Testing ten moments of four fermion modes

The c are fermion operators, and n = c†c. Does any state have these means?
  (a) ⟨n₁⟩ = 1, ⟨n₂⟩ = 0.7, ⟨n₃⟩ = 0.1, ⟨n₁n₂⟩ = 0.1, ⟨n₁n₄⟩ = 0.7, ⟨n₂n₄⟩ = 0.5, ⟨n₁c†₂c₃⟩ = 0.3, ⟨n₃c†₁c₄⟩ = 0.2, ⟨c†₁c†₃c₄c₂⟩ = 0.1, ⟨c†₁c†₄c₃c₂⟩ = 0.1
  (b) ⟨n₁⟩ = 0.26, ⟨n₂⟩ = 0.3, ⟨n₃⟩ = 0.86, ⟨n₁n₂⟩ = 0.1, ⟨n₁n₄⟩ = 0, ⟨n₂n₄⟩ = 0.04, ⟨n₁c†₂c₃⟩ = 0, ⟨n₃c†₁c₄⟩ = 0.32, ⟨c†₁c†₃c₄c₂⟩ = 0.12, ⟨c†₁c†₄c₃c₂⟩ = −0.2
  (c) ⟨n₁⟩ = 0.7, ⟨n₂⟩ = 0.7, ⟨n₃⟩ = 0.8, ⟨n₁n₂⟩ = 0, ⟨n₁n₄⟩ = 0.25, ⟨n₂n₄⟩ = 0.55, ⟨n₁c†₂c₃⟩ = −0.4, ⟨n₃c†₁c₄⟩ = −0.1, ⟨c†₁c†₃c₄c₂⟩ = 0.35, ⟨c†₁c†₄c₃c₂⟩ = 0.45
  (d) ⟨n₁⟩ = 0.9, ⟨n₂⟩ = 0.4, ⟨n₃⟩ = 0.2, ⟨n₁n₂⟩ = 0.4, ⟨n₁n₄⟩ = 0.4, ⟨n₂n₄⟩ = 0, ⟨n₁c†₂c₃⟩ = −0.2, ⟨n₃c†₁c₄⟩ = 0, ⟨c†₁c†₃c₄c₂⟩ = −0.3, ⟨c†₁c†₄c₃c₂⟩ = 0

(a) For A = x₁·n₁c₃ + x₂·c†₁c₄c₂ + x₃·c†₂c₄c₁ + x₄·n₃c₂ with real x, every state has ⟨A†A + AA†⟩ = xᵀMx ≥ 0 (the T2 condition). Here Mᵢⱼ is the real part of ⟨Oᵢ†Oⱼ + OⱼOᵢ†⟩, for the operators O in A. The given means are real, so the adjoint of each operator has the same mean:
  M₁₁ = ⟨n₁⟩; M₁₂ = −⟨c†₁c†₃c₄c₂⟩; M₁₃ = ⟨c†₁c†₄c₃c₂⟩; M₁₄ = −⟨n₁c†₂c₃⟩
  M₂₂ = ⟨n₁⟩ − ⟨n₁n₂⟩ − ⟨n₁n₄⟩ + ⟨n₂n₄⟩; M₂₃ = 0; M₂₄ = ⟨n₃c†₁c₄⟩
  M₃₃ = ⟨n₂⟩ − ⟨n₁n₂⟩ + ⟨n₁n₄⟩ − ⟨n₂n₄⟩; M₃₄ = 0
  M₄₄ = ⟨n₃⟩
With the given numbers, M = [[1, −0.1, 0.1, −0.3], [−0.1, 0.7, 0, 0.2], [0.1, 0, 0.8, 0], [−0.3, 0.2, 0, 0.1]]. No principal 2 × 2 minor is negative. Completing squares,
  10xᵀMx = (1/8)(x₁ + 8x₃)² + (−3x₁ + 2x₂ + x₄)² + (1/3)(5x₁ + 3x₂)² − (179/24)x₁².

The squared forms are independent, so a negative coefficient makes xᵀMx negative for some x, and no state has these means. For example, A = n₁c₃ + 3n₃c₂ − c†₁c₄c₂ demands 2⟨n₁⟩ + 9⟨n₃⟩ − ⟨n₁n₂⟩ − ⟨n₁n₄⟩ + ⟨n₂n₄⟩ − 6⟨n₁c†₂c₃⟩ − 6⟨n₃c†₁c₄⟩ + 2⟨c†₁c†₃c₄c₂⟩ ≥ 0, but 2 + 9·0.1 − 0.1 − 0.7 + 0.5 − 6·0.3 − 6·0.2 + 2·0.1 = −0.2.

(b) With the given numbers, M = [[0.26, −0.12, −0.2, 0], [−0.12, 0.2, 0, 0.32], [−0.2, 0, 0.16, 0], [0, 0.32, 0, 0.86]]. Completing squares,
  50xᵀMx = (1/2)(−5x₁ + 4x₃)² + (1/2)(x₁ − 12x₂)² + (1/43)(16x₂ + 43x₄)² − (2922/43)x₂².

No state has these means: A = n₁c₃ + c†₁c₄c₂ + c†₂c₄c₁ demands 2⟨n₁⟩ + ⟨n₂⟩ − 2⟨n₁n₂⟩ − 2⟨c†₁c†₃c₄c₂⟩ + 2⟨c†₁c†₄c₃c₂⟩ ≥ 0, but 2·0.26 + 0.3 − 2·0.1 − 2·0.12 + 2·(−0.2) = −0.02.

(c) With the given numbers, M = [[0.7, −0.35, 0.45, 0.4], [−0.35, 1, 0, −0.1], [0.45, 0, 0.4, 0], [0.4, −0.1, 0, 0.8]]. Completing squares,
  20xᵀMx = (1/8)(9x₁ + 8x₃)² + (1/4)(4x₁ − x₂ + 8x₄)² + (1/316)(−24x₁ + 79x₂)² − (1231/632)x₁².

No state has these means: A = 2n₁c₃ − n₃c₂ + c†₁c₄c₂ − 2c†₂c₄c₁ demands 5⟨n₁⟩ + 4⟨n₂⟩ + ⟨n₃⟩ − 5⟨n₁n₂⟩ + 3⟨n₁n₄⟩ − 3⟨n₂n₄⟩ + 4⟨n₁c†₂c₃⟩ − 2⟨n₃c†₁c₄⟩ − 4⟨c†₁c†₃c₄c₂⟩ − 8⟨c†₁c†₄c₃c₂⟩ ≥ 0, but 5·0.7 + 4·0.7 + 0.8 + 3·0.25 − 3·0.55 + 4·(−0.4) − 2·(−0.1) − 4·0.35 − 8·0.45 = −0.2.

(d) With the given numbers, M = [[0.9, 0.3, 0, 0.2], [0.3, 0.1, 0, 0], [0, 0, 0.4, 0], [0.2, 0, 0, 0.2]]. Completing squares,
  10xᵀMx = 4x₃² + (3x₁ + x₂)² + 2(x₁ + x₄)² − 2x₁².

No state has these means: A = n₁c₃ − n₃c₂ − 2c†₁c₄c₂ demands 5⟨n₁⟩ + ⟨n₃⟩ − 4⟨n₁n₂⟩ − 4⟨n₁n₄⟩ + 4⟨n₂n₄⟩ + 2⟨n₁c†₂c₃⟩ + 4⟨n₃c†₁c₄⟩ + 4⟨c†₁c†₃c₄c₂⟩ ≥ 0, but 5·0.9 + 0.2 − 4·0.4 − 4·0.4 + 2·(−0.2) + 4·(−0.3) = −0.1.